Extinction rate of a population with double branching and death by isolation

Each site of an infinite chain is empty (0) or holds a particle (1). Strings of adjacent sites change as follows:
1 → 0 at rate 1
010 → 111 at rate 0.75
010 → 000 at rate 0.5
Bound the gap α above the empty state: the supremum of the rates at which the mean particle number decays exponentially from every finite start.

Bounds are rounded outwards (lower ones down, upper ones up). The percentage width comes from the printed bounds.

Let [w] count the occurrences of a pattern w, with * for any site, and let a prime denote the expected rate of change. Empty sites can be eliminated, as in [10] = [1] − [11]. Then
[1]′ = −2[11] + [111]
[11]′ = 1.5[1] − 5[11] + 1.5[1*1] − 0.75[1*11] − 0.75[11*1] + 1.5[1111]
[111]′ = 0.75[1] − 1.5[11] + 1.5[1*1] − 3.75[111] − 1.5[11*11] + 1.5[11111]

Lower bounds. These equations need not close. It is enough to find a combination F, at least a multiple of the particle number, with F′ ≤ −γF in every finite configuration; then α ≥ γ.
- F = [1] has F′ = −2[11] + [111]. On the configurations 1, 11, 101, 111, 1001, 1011, 1101, 1111, −F′/F is 0, 1.00, 0, 1.00, 0, 0.67, 0.67, 1.00. In general −F′ = [11] + [011] ≥ 0, which does not show decay.
- F = 3[1] − [11] = 2[1] + [01] has F′ = −1.5[1] − [11] − 1.5[1*1] + 3[111] + 0.75[1*11] + 0.75[11*1] − 1.5[1111]. On the configurations 1, 11, 101, 111, 1001, 1011, 1101, 1111, −F′/F is 0.50, 0.80, 0.75, 0.71, 0.50, 0.78, 0.78, 0.67. In general −F′ − 0.5F = 0.75[011] + 0.75[101] + 0.75[0011] + 0.75[0101] ≥ 0, so α ≥ 0.5.
- F = 20[1] − 10[11] + 3[111] = 13[1] + 4[01] + 3[010] has F′ = −12.75[1] + 5.5[11] − 10.5[1*1] + 8.75[111] + 7.5[1*11] + 7.5[11*1] − 15[1111] − 4.5[11*11] + 4.5[11111]. On the configurations 1, 11, 101, 111, 1001, 1011, 1101, 1111, −F′/F is 0.64, 0.67, 0.90, 0.67, 0.64, 0.72, 0.72, 0.68. In general −F′ − 0.63F = 0.15[1] + 0.66[11] + 0.14[101] + 0.14[0011] + 3[0101] + 2.86[1010] + 4.5[01010] ≥ 0, so α ≥ 0.63.

Upper bounds. Ending the process once its particles span more than 3 sites only speeds the decay. The shapes 1, 11, 101, 111 then have the generator G = [[−2.25,0,0,0.75], [2,−2,0,0], [3,0,−4.5,0], [0,2,1,−3]]. The vector f = (26, 44, 21, 50) has −Gf = (21, 36, 16.5, 41) ≤ 0.820f, so α ≤ 0.820. Widths 2, 4, 6, 9, 12 with f optimized give 2.00, 0.710, 0.6806, 0.677498, 0.677413 (the last in 3 s).

An F with F′ ≥ −γF likewise gives α ≤ γ. Linear programs over the patterns up to each length, verified in integers, give:
length | α ≥ | α ≤ | seconds
1 | none | 1.00 | 0.2
2 | 0.500 | 0.838 | 0.2
3 | 0.656 | 0.731 | 0.2
4 | 0.6744 | 0.695 | 0.3
5 | 0.67717 | 0.6824 | 0.3
6 | 0.677380 | 0.6789 | 0.6
8 | 0.677400 | 0.67754 | 12

So 0.677400 ≤ α ≤ 0.677413, a width of 0.0019% of the upper bound. Of the lengths tried, 2 is the first to prove exponential extinction.